One electron in LiHe₃⁸⁺, with neighbouring nuclei 1.2 bohr apart

Nuclei of charges 3, 2, 2 and 2 are fixed with the last three 1.2 bohr from the first, along x, −x and y. In atomic units and in the continuum, an electron has h = −∇²/2 − Σ Zₖ/rₖ. Bound its lowest level E.

Final and intermediate bounds are rounded outwards (lower ones down, upper ones up), with their coefficients rounded in the safe direction and distances between nuclei down. Gaps come from the printed bounds.

1. The united atom. With kinetic shares 1/3, 2/9, 2/9, 2/9, h is an average of atoms of charge 9, so E ≥ −9²/2 = −40.5.

2. One function on each nucleus. With K = (κ² − ∇²)/2, each 1/rₖ is K/κ on e^(−κrₖ) and at most K/(2κ) on its K-orthogonal complement (Coulomb Sturmians). In K's inner product their normalized overlap is S = (1 + κd)e^(−κd) at distance d. So h's nth level is at least −κ²/2 if Σ Zₖ + λₙ ≤ 2κ, where λₙ is the nth largest eigenvalue of SₖₗZₗ.
At κ = 6.01, S is at most 0.0061 (d = 1.2), 0.0005 (d = 1.2√2) and 0.0001 (d = 2.4), and λ₁ is at most the largest row sum with the weights 1, 0.018, 0.018, 0.018:
nucleus 1: 3 + 0.108·0.0061 ≤ 3.001
nuclei 2 and 3: 2 + (3·0.0061 + 0.036·0.0005 + 0.036·0.0001)/0.018 ≤ 3.018
nucleus 4: 2 + (3·0.0061 + 0.072·0.0005)/0.018 ≤ 3.019
As 9 + 3.019 ≤ 2·6.01, E ≥ −6.01²/2 ≥ −18.061.

3. A ball around each nucleus. For any vector field F, −∇² ≥ div F − F². Take F outward, of size Z(1 − x²) with x = r/a, in disjoint balls of radius a, and zero outside. In a ball that leaves the potential −W, with W ≤ Z²(1 − x²)²/2 + 2Zx/a + Σ Zₖ/(dₖ − ax), summed over the other nuclei at distances dₖ. That sum is convex, so it lies below its chord. The resulting quartic is convex for x ≥ 0.6, and below that x² − x⁴/2 ≥ 0.82x². Outside the balls the attraction is harmonic, so it peaks on a surface, where it's below W. Hence E ≥ −max W.
Nucleus 1, a = 0.6: the chord runs from 6/1.2 = 5 to 6/0.6 = 10, so
W ≤ 9.5 + 15x − 9x² + 9x⁴/2 ≤ max(9.5 + 0.6·15 − 0.36·7.38, 20) = 20.
Nuclei 2 and 3, a = 0.6: the chord runs from 3/1.2 + 2/1.697 + 2/2.4 ≤ 4.512 to 3/0.6 + 2/1.097 + 2/1.8 ≤ 7.935, so
W ≤ 6.512 + 10.09x − 4x² + 2x⁴ ≤ max(6.512 + 0.6·10.09 − 0.36·3.28, 14.602) = 14.602.
Nucleus 4, a = 0.6: the chord runs from 3/1.2 + 4/1.697 ≤ 4.858 to 3/0.6 + 4/1.097 ≤ 8.647, so
W ≤ 6.858 + 10.46x − 4x² + 2x⁴ ≤ max(6.858 + 0.6·10.46 − 0.36·3.28, 15.318) = 15.318.
So E ≥ −20.

4. A trial state. Put e^(−s) at nucleus 1, with s = 3r. Its kinetic energy is (1/2)·3², and its potential is 3·v(s), with v = 1/s − (1/s + 1)e^(−2s).
Charge 3 at the centre: v = 1.
Charge 6 at distance 1.2: s = 3.6 and v ≥ 0.27682.
So E ≤ (1/2)·3² − 3·(3 + 6·0.27682) ≤ −9.482.

Result: −18.061 ≤ E ≤ −9.482. Relative to the trial state's total binding, 9.482, the gaps are 327% (united atom), 90.5% (Sturmians) and 111% (balls). The nuclei repel by 18/1.2 + 8/(1.2√2) + 4/2.4 ≥ 21.380, so the total is at least 3.319, above the −9/2 of separated nuclei.

Second case. Nuclei of charges 3, 2, 2 and 2 are fixed with the last three 1.65 bohr from the first, along x, −x and y.

1. The united atom. As in the last case.

2. One function on each nucleus.
At κ = 6.01, S is at most 0.0006 (d = 1.65), 0.0001 (d = 1.65√2) and 0.0001 (d = 3.3), and λ₁ is at most the largest row sum with the weights 1, 0.01, 0.01, 0.01:
nucleus 1: 3 + 0.06·0.0006 ≤ 3.001
nuclei 2 and 3: 2 + (3·0.0006 + 0.02·0.0001 + 0.02·0.0001)/0.01 ≤ 2.181
nucleus 4: 2 + (3·0.0006 + 0.04·0.0001)/0.01 ≤ 2.181
As 9 + 3.001 ≤ 2·6.01, E ≥ −6.01²/2 ≥ −18.061.

3. A ball around each nucleus.
Nucleus 1, a = 0.825: the chord runs from 6/1.65 ≤ 3.637 to 6/0.825 ≤ 7.273, so
W ≤ 8.137 + 10.91x − 9x² + 9x⁴/2 ≤ max(8.137 + 0.6·10.91 − 0.36·7.38, 14.547) = 14.547.
Nuclei 2 and 3, a = 0.825: the chord runs from 3/1.65 + 2/2.333 + 2/3.3 ≤ 3.282 to 3/0.825 + 2/1.508 + 2/2.475 ≤ 5.771, so
W ≤ 5.282 + 7.338x − 4x² + 2x⁴ ≤ max(5.282 + 0.6·7.338 − 0.36·3.28, 10.62) = 10.62.
Nucleus 4, a = 0.825: the chord runs from 3/1.65 + 4/2.333 ≤ 3.533 to 3/0.825 + 4/1.508 ≤ 6.289, so
W ≤ 5.533 + 7.605x − 4x² + 2x⁴ ≤ max(5.533 + 0.6·7.605 − 0.36·3.28, 11.138) = 11.138.
So E ≥ −14.547.

4. A trial state. Put e^(−s) at nucleus 1, with s = 3r. Its kinetic energy is (1/2)·3², and its potential is 3·v(s), with v = 1/s − (1/s + 1)e^(−2s).
Charge 3 at the centre: v = 1.
Charge 6 at distance 1.65: s = 4.95 and v ≥ 0.20195.
So E ≤ (1/2)·3² − 3·(3 + 6·0.20195) ≤ −8.135.

Result: −14.547 ≤ E ≤ −8.135. Relative to the trial state's total binding, 8.135, the gaps are 398% (united atom), 122% (Sturmians) and 78.8% (balls). The nuclei repel by 18/1.65 + 8/(1.65√2) + 4/3.3 ≥ 15.549, so the total is at least 1.002, above the −9/2 of separated nuclei.

Third case. Nuclei of charges 3, 2, 2 and 2 are fixed with the last three 3 bohr from the first, along x, −x and y.

1. The united atom. As in the last case.

2. A ball around each nucleus.
Nucleus 1, a = 1.5: the chord runs from 6/3 = 2 to 6/1.5 = 4, so
W ≤ 6.5 + 6x − 9x² + 9x⁴/2 ≤ max(6.5 + 6²/(4·7.38), 8) = 8.
Nuclei 2 and 3, a = 1.5: the chord runs from 3/3 + 2/4.242 + 2/6 ≤ 1.805 to 3/1.5 + 2/2.742 + 2/4.5 ≤ 3.174, so
W ≤ 3.805 + 4.036x − 4x² + 2x⁴ ≤ max(3.805 + 0.6·4.036 − 0.36·3.28, 5.841) = 5.841.
Nucleus 4, a = 1.5: the chord runs from 3/3 + 4/4.242 ≤ 1.943 to 3/1.5 + 4/2.742 ≤ 3.459, so
W ≤ 3.943 + 4.183x − 4x² + 2x⁴ ≤ max(3.943 + 0.6·4.183 − 0.36·3.28, 6.126) = 6.126.
So E ≥ −8.

3. A trial state. Put e^(−s) at nucleus 1, with s = 3r. Its kinetic energy is (1/2)·3², and its potential is 3·v(s), with v = 1/s − (1/s + 1)e^(−2s).
Charge 3 at the centre: v = 1.
Charge 6 at distance 3: s = 9 and v ≥ 0.11111.
So E ≤ (1/2)·3² − 3·(3 + 6·0.11111) ≤ −6.499.

Result: −8 ≤ E ≤ −6.499. Relative to the trial state's total binding, 6.499, the gaps are 523% (united atom) and 23.1% (balls). The nuclei repel by 18/3 + 8/(3√2) + 4/6 ≥ 8.552, so the total is at least 0.552, above the −9/2 of separated nuclei.